A spin-5 Bose gas with collision energies 0, 0, 1, 3, 3, 8: bounds for all particle numbers

N bosons of spin f = 5 share one spatial mode, so each has 11 states. With n_F the number of pairs of total spin F = 0, 2, 4, 6, 8, 10,
H = n₄ + 3 n₆ + 3 n₈ + 8 n₁₀.
Bound the ground-state energy E_N for every N, and the energy per pair e = lim 2E_N/N².

Bounds are rounded outwards (lower ones down, upper ones up), and the certificate's constant down. Gaps and percentages come from the printed numbers, and pair fractions are rounded to sum to 1.

The energy per pair is linear in the fractions x_F of pairs with each F, and any condensate bounds it from above. In one Zeeman state the x_F are squared Clebsch–Gordan coefficients, and the energies are about 8 for |5⟩, 5.632 for |4⟩, 5.090 for |3⟩, 4.368 for |2⟩, 3.946 for |1⟩ and 3.844 for |0⟩. The lowest has x = (1/11, 50/429, 18/143, 80/561, 490/2717, 15876/46189). Among all superpositions of two Zeeman states, the following have the two lowest interior minima. The state √p |3⟩ + √(1 − p) |−2⟩ has at most (1644/323) p² + 4.36808 (1 − p)² + 4.40525 p(1 − p), which is at most 3.4401 at p = 0.429. The state √p |4⟩ + √(1 − p) |−1⟩ has at most (107/19) p² + 3.94623 (1 − p)² + 4.86348 p(1 − p), which is at most 3.4597 at p = 0.321. Varying all 11 amplitudes gives e ≤ 3.3185, with x ≈ (0.001, 0.071, 0.250, 0.070, 0.401, 0.207).

For k = 1, …, 10, the rank-k multipole's square, N + 2 Σ R_k(F) n_F with the 6j symbol R_k(F) = 11{5 5 F; 5 5 k}, isn't negative. So G_k = Σ R_k(F) x_F ≥ −1/(N − 1), which tends to 0. Minimizing over the x_F under such conditions bounds e from below. Start from e ≥ 0 at x₀ = 1, and each time impose the violated one that gains most. Only the closest runners-up are named, and bounds come from the unrounded minima.
1. G₁ = (−30 x₀ − 27 x₂ − 20 x₄ − 9 x₆ + 6 x₈ + 25 x₁₀)/30 is −1 there. Imposing G₁ ≥ 0 gives e ≥ 2.4545, at x₂ = 2/11 and x₈ = 9/11. In its place, G₃ (which was −1.0) would give 0.6048, G₅ (which was −1.0) would give no gain and G₇ (which was −1.0) would give no gain.
2. G₃ = (−2730 x₀ − 1232 x₂ + 805 x₄ + 1036 x₆ − 924 x₈ + 900 x₁₀)/2730 is −14/39 there. Imposing G₃ ≥ 0 gives e ≥ 3.1401, at x₄ ≈ 0.355, x₈ ≈ 0.475 and x₁₀ ≈ 0.170. In its place, G₂ (which was −0.24) would give 2.8923 and G₈ (which was −0.042) would give 2.4622.
3. G₂ = (390 x₀ + 277 x₂ + 60 x₄ − 149 x₆ − 174 x₈ + 225 x₁₀)/390 is −0.0592 there. Imposing G₂ ≥ 0 gives e ≥ 3.2302, at x₂ ≈ 0.038, x₄ ≈ 0.330, x₈ ≈ 0.432 and x₁₀ ≈ 0.200. In its place, G₄ (which was −0.063) would give 3.1466.
4. G₄ = (234 x₀ + 36 x₂ − 107 x₄ + 36 x₆ + 36 x₈ + 36 x₁₀)/234 is −0.048 there. Imposing G₄ ≥ 0 gives e ≥ 3.3092, at x₀ ≈ 0.0364, x₄ ≈ 0.3021, x₆ ≈ 0.0481, x₈ ≈ 0.4089 and x₁₀ ≈ 0.2045. In its place, G₇ (which was −0.044) would give 3.2826.
5. G₇ = (−6630 x₀ + 3366 x₂ − 2720 x₄ + 2439 x₆ + 1089 x₈ + 25 x₁₀)/6630 is −0.0747 there. Imposing G₇ ≥ 0 gives e ≥ 3.3112, at x₀ ≈ 0.009, x₂ ≈ 0.053, x₄ ≈ 0.264, x₆ ≈ 0.064, x₈ ≈ 0.405 and x₁₀ ≈ 0.205.
All 10 now hold. As Σ x_F = 1,
x₄ + 3 x₆ + 3 x₈ + 8 x₁₀ ≥ 3.31125 + 3.6176 G₁ + 2.4157 G₃ + 1.0744 G₂ + 1.675 G₄ + 0.027403 G₇,
so for every N, 3.31125 N(N − 1) − 8.810103 N ≤ 2E_N ≤ 3.3185 N(N − 1). This certificate is rounded.

Unrounded, the best condensate has, for k ≤ 8, G₁ ≈ 0, G₂ ≈ 0.0036, G₃ ≈ 0, G₄ ≈ 0.0016, G₅ ≈ 0.23, G₆ ≈ 0.15, G₇ ≈ 0.025, G₈ ≈ 0.051. With its energy rounded up to 3.3185, the excess of 0.00725 over 3.31125 comes from the certificate's terms (multiplier times value in the unrounded state), led by 1.0744·0.00361 for G₂ (53%), 1.675·0.00159 for G₄ (37%) and 0.027403·0.0246 for G₇ (9%). The other 1% is rounding.

Any q of the bosons have at least the q-particle ground energy, so that energy per pair also bounds e. It can be taken for the plain H, or after subtracting the best multiples of the G_k.
q | levels | e ≥, plain | e ≥, with G_k | gap | time
2 | 6 | 0.0000 | 3.3112 | 1.0% | 1 ms
3 | 18 | 1.4290 | 3.3112 | 1.0% | 0.1 s
4 | 55 | 1.9317 | 3.3112 | 1.0% | 0.3 s
6 | 338 | 2.2380 | 3.3112 | 1.0% | 0.4 s
Gaps are shares of 89/22 − 3.3185, the gain over the mean pair energy. So 3.3112 ≤ e ≤ 3.3185. With the energy capped at that upper bound, the linear program proves that the optimal condensate has x₀ ≤ 0.012 and a spin per boson, √(30 G₁), of at most 0.25.

At finite N, the bounds on E_N are:
N | ≥ (same certificate) | ≥ (linear program at this N) | ≤ (diagonalization) | ≤ (condensate)
5 | 11.0 | 18.4 | 20.8 | 33.2
6 | 23.2 | 29.9 | 33.6 | 49.8
8 | 57.4 | 62.8 | 73.3 | 93.0
9 | 79.5 | 85.2 | 97.1 | 119.5
12 | 165.6 | 171.8 | 186.8 | 219.1